Thermal correlation of the spin-½ XXZ model on the square lattice with two types of bond at T = 25

The infinite square lattice has sites A and B in each cell (x,y). With a bare letter meaning cell 0, the bonds of type 1 are the translates of A–A(0,1), A–B and A–B(−1,0); those of type 2 are the translates of B–B(0,1). Each site has Pauli matrices X, Y, Z, and H is the sum of XᵢXⱼ + YᵢYⱼ + 3 ZᵢZⱼ over bonds of type 1 and −(1/2) XᵢXⱼ − (1/2) YᵢYⱼ − (3/2) ZᵢZⱼ over bonds of type 2. Bound ⟨Z₁Z₂⟩, where spin 1 is on A and spin 2 is on A(0,1), in any equilibrium state at temperature T = 25 that has all of H's symmetries.

Bounds are rounded outwards (lower ones down, upper ones up), unless marked "about". Gaps come from the printed numbers.

In equilibrium no local operator a can lower the free energy, which gives the energy–entropy balance ⟨a†[H,a]⟩/T ≥ ⟨a†a⟩ ln(⟨a†a⟩/⟨aa†⟩). The right side is convex, and so at least its tangent (1 + t)⟨a†a⟩ − c⟨aa†⟩ whenever c ≥ eᵗ.

Number the nearby sites 3 = A(0,−1), 4 = B, 5 = B(−1,0), 6 = A(0,2), 7 = B(0,1), 8 = B(−1,1). Then [H, X₁] = −2iZ₁Y₂ − 2iZ₁Y₃ + 6iY₁Z₂ + 6iY₁Z₃ − 2iZ₁Y₄ + 6iY₁Z₄ − 2iZ₁Y₅ + 6iY₁Z₅ and [H, Z₁] = −2iY₁X₂ − 2iY₁X₃ + 2iX₁Y₂ + 2iX₁Y₃ − 2iY₁X₄ + 2iX₁Y₄ − 2iY₁X₅ + 2iX₁Y₅, and so on. Symmetry, with complex conjugation, reduces the averages needed below to m₁ = ⟨Z₁Z₂⟩, m₂ = ⟨X₁X₂⟩, m₃ = ⟨X₁X₄⟩, m₄ = ⟨Z₁Z₄⟩, m₅ = ⟨X₂X₃⟩, m₆ = ⟨X₂X₄⟩, m₇ = ⟨Z₂Z₃⟩ and m₈ = ⟨Z₂Z₄⟩. Each inequality is scaled to whole numbers.

For a lower bound:
a = X₂ + X₁ + iY₁Z₂ + iZ₁Y₂ has ⟨a†a⟩ = 4 − 4m₁ + 8m₂, ⟨aa†⟩ = 4 + 4m₁ and ⟨a†[H,a]⟩ = 16 − 40m₁ + 16m₂ − 32m₃ − 48m₄ − 16m₅ − 32m₆ + 24m₇ + 48m₈, and with t = 1, c = 11/4 gives 91 + 435m₁ − 384m₂ − 32m₃ − 48m₄ − 16m₅ − 32m₆ + 24m₇ + 48m₈ ≥ 0.
a = X₂ − X₁ − iY₁Z₂ + iZ₁Y₂ has ⟨a†a⟩ = 4 − 4m₁ − 8m₂, ⟨aa†⟩ = 4 + 4m₁ and ⟨a†[H,a]⟩ = 32 − 56m₁ − 80m₂ − 32m₃ − 48m₄ + 16m₅ + 32m₆ + 24m₇ + 48m₈, and with t = 3/2, c = 9/2 gives 58 + 161m₁ + 105m₂ − 8m₃ − 12m₄ + 4m₅ + 8m₆ + 6m₇ + 12m₈ ≥ 0.
The positive operator (1 − Z₂Z₄)(1 + Z₁Z₄) gives 1 − m₁ + m₄ − m₈ ≥ 0.
Added with weights 3, 11, 264, these make 1175 + 2812m₁ + 3m₂ − 184m₃ − 12m₄ − 4m₅ − 8m₆ + 138m₇ + 12m₈ ≥ 0. As no m exceeds 1 in size, m₁ ≥ −384/703, about −0.546.

For an upper bound:
a = X₂ − iZ₁Y₂ has ⟨a†a⟩ = 2 + 2m₁, ⟨aa†⟩ = 2 − 2m₁ and ⟨a†[H,a]⟩ = −12 − 24m₁ − 8m₂ − 16m₃ − 24m₄ − 12m₇ − 24m₈, and with t = 1/2, c = 5/3 gives −11 − 547m₁ − 24m₂ − 48m₃ − 72m₄ − 36m₇ − 72m₈ ≥ 0.
a = X₂ + X₁ − iY₁Z₂ − iZ₁Y₂ has ⟨a†a⟩ = 4 + 4m₁, ⟨aa†⟩ = 4 − 4m₁ + 8m₂ and ⟨a†[H,a]⟩ = −16 − 40m₁ − 16m₂ − 32m₃ − 48m₄ − 24m₇ − 48m₈, and with t = 1/2, c = 5/3 gives 1 − 535m₁ + 476m₂ − 48m₃ − 72m₄ − 36m₇ − 72m₈ ≥ 0.
The positive operator (1 + Z₂Z₄)(1 + Z₁Z₄) gives 1 + m₁ + m₄ + m₈ ≥ 0.
The positive operator (1 + Z₂Z₃)(1 − Z₁Z₃) gives 1 − 2m₁ + m₇ ≥ 0.
Added with weights 16, 1, 1208, 604, these make 1637 − 9287m₁ + 92m₂ − 816m₃ − 16m₄ − 8m₇ − 16m₈ ≥ 0. As no m exceeds 1 in size, m₁ ≤ 2585/9287, about 0.278.

Imposing this for every a on k connected sites, at 12 equally spaced t up to ±0.55, with stationarity and positive density matrices on k + 1 sites, is a semidefinite program. Gaps are relative to the size of a 14-site cluster's uncertified −0.12.
k | shapes of k sites | unknown averages | m₁ ≥ | m₁ ≤ | gap | time
1 | 2 | 6 | −1.000 | 1.000 | 1667% | 0.2 s
2 | 3 | 16 | −0.279 | −0.007 | 227% | 0.4 s
3 | 6 | 171 | −0.191 | −0.064 | 106% | 8 s

At k = 3, the range is [−1.000, 1.000] without the balance inequalities, [−0.391, −0.052] with only the negative t, [−0.191, −0.057] with only the positive t, and [−0.197, −0.062] with four t up to ±0.45. Leaving out stationarity changes neither end by as much as 0.001. At other temperatures, with the t spaced to suit, it is [−0.034, −0.026] at T = 100, [−0.076, −0.047] at T = 50, [−0.532, −0.025] at T = 25/2 and [−0.951, 0.140] at T = 25/4.